Blume–Emery–Griffiths model on the trillium lattice, with J₁, J₂, J₃, K₁ and D

The infinite trillium lattice has sites (2,1,−1), (0,0,0), (−1,2,1), (1,−1,2), repeated with periods (4,0,0), (0,4,0) and (0,0,4), with metric R² = x² + y² + z². Each site has a spin S = 0 or ±1, and H = Σ J SᵢSⱼ + Σ K Sᵢ²Sⱼ² + Σ D Sᵢ², counting each pair once, with couplings labelled by symmetry class.

class | R² | example | pairs per site
1 | 6 | (2,1,−1) to (0,0,0) | 3
2 | 14 | (0,0,0) to (3,2,1) | 6
3 | 16 | (0,0,0) to (4,0,0) | 3

Bound the ground-state energy per site, E₀, for (J₁, J₂, J₃, K₁, D) = (3, −1, 1, −2, 1), (3, 1, 3, 1, 1), (3, −1, −1, 3, 1) and (−4, 2, −2, 1, 6).

With spatial averages Q = ⟨S²⟩, C = ⟨SᵢSⱼ⟩ and X = ⟨Sᵢ²Sⱼ²⟩, the energy per site is E = 3J₁C₁ + 6J₂C₂ + 3J₃C₃ + 3K₁X₁ + DQ. An inequality that holds in every state of a small cluster can be averaged over all the cluster's symmetry images. That makes it a linear constraint on these moments in any configuration, periodic or not. Below, a, b, c, … are the values on a cluster's sites, in order, and brackets give the classes of their pairs. Each step adds a constraint that the last optimum violates, and minimizes E again. The steps were picked from a wider search, with the final certificate known.

For (3, −1, 1, −2, 1), E = Q + 9C₁ − 6C₂ + 3C₃ − 6X₁. Term by term, E ≥ −24 at the moments (Q, C₁, C₂, C₃, X₁) = (0, −1, 1, −1, 1).
On the pair a (0,0,0), b (3,2,1) [in class 2], the integer N = b−a has ⟨N⟩ = 0 and ⟨N²⟩ = 2Q − 2C₂, so N(N−1) ≥ 0 gives L₁ = Q − C₂ ≥ 0. It was −1 at the last optimum; now linear programming gives E ≥ −23 at (1, −1, 1, −1, 1).
On the triangle a (0,0,0), b (3,2,1), c (1,3,2) [bc in class 1; ab, ac in 2], (b+c−2a)(b+c−2a−1) ≥ 0 gives L₂ = 3Q + C₁ − 4C₂ ≥ 0. It was −2; now E ≥ −20 at (1, −1, 1/2, −1, 1).
On (2,1,−1), (0,0,0), (4,0,0) [ab, ac in 1; bc in 3], 2a² + b² + c² + 2ab + 2ac + 2bc − a²b² − a²c² ≥ 0 in all 3³ states, so L₃ = 2Q + 2C₁ + C₃ − X₁ ≥ 0. It was −2; now E ≥ −14 at (1, −1, 1/2, 1, 1).
On the sites of L₂, b² + c² − ab − ac + bc − b²c² ≥ 0 in all 3³ states, so L₄ = 2Q + C₁ − 2C₂ − X₁ ≥ 0. It was −1; now E ≥ −11 at (1, −1, 1/2, 0, 0).
The certificate is E + 11 = 3L₃ + 3L₄ + 11(1 − Q), in which no term is negative. From above, a search of periodic cells suggests S = −1 where 2x + y + z ≡ 0, 5, 7 mod 8; otherwise S = +1 (8-site cell). Per cell SᵢSⱼ sums to −8 over 24, 16 over 48 and −8 over 24 pairs, and the moments are (1, −1/3, 1/3, −1/3, 1), so E₀ = −11.
Relative to the ordering energy (a uniformly random configuration’s energy minus this one’s), −2 + 11 = 9, the gap went 144%, 133%, 100%, 33%, 0, and dropping one constraint reopens it to 67% (L₃) or 33% (L₄). The simpler choice of S = −1 where z ≡ 1 mod 2; otherwise S = +1 (4-site cell) has moments (1, −1/3, −1/3, 1, 1), so the certificate's nonzero terms are L₃ = 4/3 and L₄ = 4/3, and it lies 3·(4/3) + 3·(4/3) = 8 above the lower bound.

For (3, 1, 3, 1, 1), E = Q + 9C₁ + 6C₂ + 9C₃ + 3X₁. With L₁ to L₄, E ≥ −37/2 at (1, −1/2, −1, −1, 0).
On (2,1,−1), (0,0,0) [in class 1], ab + a²b² ≥ 0 in all 3² states, so L₅ = C₁ + X₁ ≥ 0. It was −1/2; now E ≥ −16 at (1, −1/3, −1, −1, 1/3).
On the sites of L₃, b² + c² + ab + ac + 2bc ≥ 0 in all 3³ states, so L₆ = Q + C₁ + C₃ ≥ 0. It was −1/3; now E ≥ −14 at (1, 0, −1, −1, 0).
On the sites of L₅, −a² − b² + a²b² ≥ −1 in all 3² states, so L₇ = 1 − 2Q + X₁ ≥ 0. It was −1; now E ≥ −11 at (1, 0, −1, −1, 1).
On (1,3,−2), (0,0,0), (3,2,1) [all pairs in class 2], ab + ac + bc ≥ −1 in all 3³ states, so L₈ = 1 + 3C₂ ≥ 0. It was −2; now E ≥ −7 at (1, 0, −1/3, −1, 1).
On (0,0,0), (4,0,0), (2,1,3) [ac, bc in 2; ab in 3], ab + ac + bc ≥ −1 in all 3³ states, so L₉ = 1 + 2C₂ + C₃ ≥ 0. It was −2/3; now E ≥ −19/3 at (2/3, −1/3, −1/3, −1/3, 1/3).
On the tetrahedron a (2,1,−1), b (0,0,0), c (4,0,0), d (2,1,3) [ab, ac in 1; bd, cd in 2; ad, bc in 3], b² + c² + d² + ab + ac + ad + 2bc + 2bd + 2cd ≥ 0 in all 3⁴ states, so L₁₀ = 3Q + 2C₁ + 4C₂ + 3C₃ ≥ 0. It was −1; now E ≥ −5 at (1, 0, 0, −1, 1).
The certificate is E + 5 = (7/4)L₃ + (5/2)L₆ + (19/4)L₇ + (3/2)L₁₀ + (1/4)(1 + C₃). Take S = −1 where x + y − z ≡ 0, 6 mod 8; otherwise S = +1 (8-site cell). Per cell SᵢSⱼ sums to 0 over 24, 0 over 48 and −24 over 24 pairs, which matches the optimum, so E₀ = −5.
Relative to the ordering energy, 2 + 5 = 7, the gap went 193%, 157%, 129%, 86%, 29%, 19%, 0, and dropping one constraint reopens it to 21% (L₃), 18% (L₆), 43% (L₇) or 19% (L₁₀). For general couplings the multipliers are (6J₁ + 3J₂ − 12K₁ − 2D)/4 on L₃, (12K₁ + 2D − 9J₂)/2 on L₆, (6J₁ + 3J₂ − 2D)/4 on L₇, 3J₂/2 on L₁₀ and (12J₃ − 6J₁ − 3J₂ − 12K₁ − 2D)/4 on (1 + C₃). Varying K₁ alone, the proof holds for 7/12 ≤ K₁ ≤ 13/12.

For (3, −1, −1, 3, 1), E = Q + 9C₁ − 6C₂ − 3C₃ + 9X₁. With L₁ to L₁₀, E ≥ −24/5 at (3/5, −1/5, 2/5, 1, 1/5).
On (0,0,0), (4,0,0) [in class 3], (a−b)(a−b−1) ≥ 0 gives L₁₁ = Q − C₃ ≥ 0. It was −2/5; now E ≥ −18/5 at (3/5, −1/5, 2/5, 3/5, 1/5).
On (0,0,0), (4,0,0), (3,2,1) [bc in 1; ac in 2; ab in 3], (b+c−2a)(b+c−2a−1) ≥ 0 gives L₁₂ = 3Q + C₁ − 2C₂ − 2C₃ ≥ 0. It was −2/5; now E ≥ −3 at (3/5, −1/5, 2/5, 2/5, 1/5).
On a (2,1,−1), b (0,0,0), c (4,0,0), d (3,2,1), e (1,−1,2), add these lines, whose means follow the arrows:
  2(b² + c² + e²) → 6Q
  4be + 2(ac + cd) + ad − 2ab → 7C₁
  −2(ae + bd + de) − 4ce → −10C₂
  −4bc → −4C₃
  a²d² → X₁
Over 3⁵ states the least sum is 0, so L₁₃ = 6Q + 7C₁ − 10C₂ − 4C₃ + X₁ ≥ 0. It was −16/5; now E ≥ −8/5 at (1/2, 0, 1/10, 1/2, 0).
On (−2,1,−1), (0,0,0), (−1,2,1) [all pairs in class 1], −a² − b² − c² + a²b² + a²c² + b²c² ≥ −1 in all 3³ states, so L₁₄ = 1 − 3Q + 3X₁ ≥ 0. It was −1/2; now E ≥ −16/15 at (1/3, 0, 1/15, 1/3, 0).
On the sites of L₁₂, 2a² − 2ab − 2ac + bc + b²c² ≥ 0 in all 3³ states, so L₁₅ = 2Q + C₁ − 2C₂ − 2C₃ + X₁ ≥ 0. It was −2/15; now E ≥ −1 at (1/3, 0, 1/9, 2/9, 0).
The certificate is E + 1 = 5L₅ + (1/2)L₁₃ + L₁₄ + (1/2)L₁₅. Take S = −1 where z ≡ 0 mod 3; otherwise S = 0 (12-site cell). Per cell SᵢSⱼ sums to 0 over 36, 8 over 72 and 8 over 36 pairs, which matches the optimum, so E₀ = −1.
Relative to the ordering energy, 14/3 + 1 = 17/3, the gap went 67%, 46%, 35%, 11%, 1.2%, 0, and dropping one constraint reopens it to 43% (L₅), 24% (L₁₃), 8.8% (L₁₄) or 1.2% (L₁₅). For general couplings the multipliers are 3J₁ + 5J₂ − J₃ on L₅, (J₃ − 2J₂)/2 on L₁₃, (−2J₂ − 2J₃ − D)/3 on L₁₄, (4J₂ − 5J₃)/2 on L₁₅ and 5J₃ + 3K₁ + D − 3J₁ − 4J₂ on X₁. Varying J₃ alone, the proof holds for −1 ≤ J₃ ≤ −4/5.

For (−4, 2, −2, 1, 6), E = 6Q − 12C₁ + 12C₂ − 6C₃ + 3X₁. With L₁ to L₁₅, E ≥ −16 at (0, 1, −1/3, 0, 0).
On the sites of L₅, −ab + a²b² ≥ 0 in all 3² states, so L₁₆ = −C₁ + X₁ ≥ 0. It was −1; now E ≥ −13 at (0, 1, −1/3, 0, 1).
On a (2,1,−1), b (0,0,0), c (4,0,0), d (3,−2,1), e (3,2,1), f (1,−1,2), g (2,1,3), add:
  6(b² + d² + g²) + 2f² → 20Q
  ac + ae + ce − 4(ab + cd + eg) − 6(bf + df + fg) → −27C₁
  12(bd + bg + dg) + 2(af + cf + ef) − 4(ad + be + cg) → 30C₂
  −4(ag + bc + de) → −12C₃
  a²c² + a²e² + c²e² → 3X₁
Over 3⁷ states the least sum is 0, so L₁₇ = 20Q − 27C₁ + 30C₂ − 12C₃ + 3X₁ ≥ 0. It was −34; now E ≥ −13/5 at (1, 1, 8/15, 1, 1).
On the sites of L₁₇, add:
  2(b² + d² + f² + g²) → 8Q
  ac + ae + ce − 2(ab + cd + eg) − 4(bf + df + fg) → −15C₁
  4(bd + bg + dg) + 2(af + cf + ef) − 2(ad + be + cg) → 12C₂
  −2(ag + bc + de) → −6C₃
  a²c² + a²e² + c²e² → 3X₁
Over 3⁷ states the least sum is 0, so L₁₈ = 8Q − 15C₁ + 12C₂ − 6C₃ + 3X₁ ≥ 0. It was −18/5; now E ≥ −11/7 at (1, 1/7, −5/21, 1, 1).
On the sites of L₁₇, add:
  4(b² + d² + g²) + 2f² + a² + c² + e² → 17Q
  2(ac + ae + ce) − 4(ab + cd + eg) − 6(bf + df + fg) → −24C₁
  8(bd + bg + dg) + 3(af + cf + ef) − 4(ad + be + cg) → 21C₂
  −4(ag + bc + de) → −12C₃
Over 3⁷ states the least sum is 0, so L₁₉ = 17Q − 24C₁ + 21C₂ − 12C₃ ≥ 0. It was −24/7; now E ≥ −52/43 at (25/43, −22/129, −1/3, 25/43, 32/129).
On a (1,−1,−2), b (−2,1,−1), c (2,1,−1), d (0,0,0), e (−1,−2,1), f (−1,2,1), g (1,−1,2), add:
  −2(a² + b² + c² + e² + f² + g²) − 16d² → −28Q
  −(ac + bf + eg) → −3C₁
  4(ab + ae + be + cf + cg + fg) → 24C₂
  −2(ag + bc + ef) → −6C₃
  4(a²d² + b²d² + c²d² + d²e² + d²f² + d²g²) + 3(a²c² + b²f² + e²g²) → 33X₁
Over 3⁷ states the least sum is −16, so L₂₀ = 16 − 28Q − 3C₁ + 24C₂ − 6C₃ + 33X₁ ≥ 0. It was −132/43; now E ≥ −12/11 at (5/11, −2/33, −7/33, 13/33, 4/33).
On the sites of L₁₇, add:
  6(b² + d² + f² + g²) + 2(a² + c² + e²) → 30Q
  5(ac + ae + ce) − 8(ab + cd + eg) − 12(bf + df + fg) → −45C₁
  12(bd + bg + dg) + 8(af + cf + ef) − 8(ad + be + cg) → 36C₂
  −8(ag + bc + de) → −24C₃
  a²c² + a²e² + c²e² → 3X₁
Over 3⁷ states the least sum is 0, so L₂₁ = 10Q − 15C₁ + 12C₂ − 8C₃ + X₁ ≥ 0. It was −4/33; now E ≥ −40/37 at (20/37, 0, −28/111, 12/37, 8/37).
The certificate is E + 40/37 = (2/37)L₁₇ + (13/74)L₁₈ + (10/37)L₁₉ + (5/74)L₂₀ + (3/37)L₂₁. Take S = −1 at (2,1,−5), (2,1,−1), (0,0,0), (−5,−2,1), (3,10,1), (0,0,4); S = +1 at (0,8,0), (0,12,0), (−1,2,1), (3,2,1), (−6,1,3), (−2,1,3); otherwise S = 0, with periods (4,0,4), (0,4,4), (8,8,−8) (24-site cell). Per cell SᵢSⱼ sums to 0 over 72, −36 over 144 and 18 over 72 pairs, and the moments are (1/2, 0, −1/4, 1/4, 1/6), so −40/37 ≤ E₀ ≤ −1. The gap, (10/37)·(1/4) + (3/37)·(1/6) = 3/37, comes from L₁₉ = 1/4 and L₂₁ = 1/6. The search did not close it.
Relative to the ordering energy, 16/3 + 1 = 19/3, the gap went 237%, 189%, 25%, 9.0%, 3.3%, 1.4%, 1.3%, and dropping one constraint widens it to 2.1% (L₁₇), 1.6% (L₁₈), 2.3% (L₁₉), 3.2% (L₂₀) or 1.4% (L₂₁). The simpler choice of S = 0 everywhere has moments (0, 0, 0, 0, 0), so the certificate's nonzero term is L₂₀ = 16, and it lies (5/74)·16 = 40/37 above the lower bound.

The searches whose results were kept took 1 s.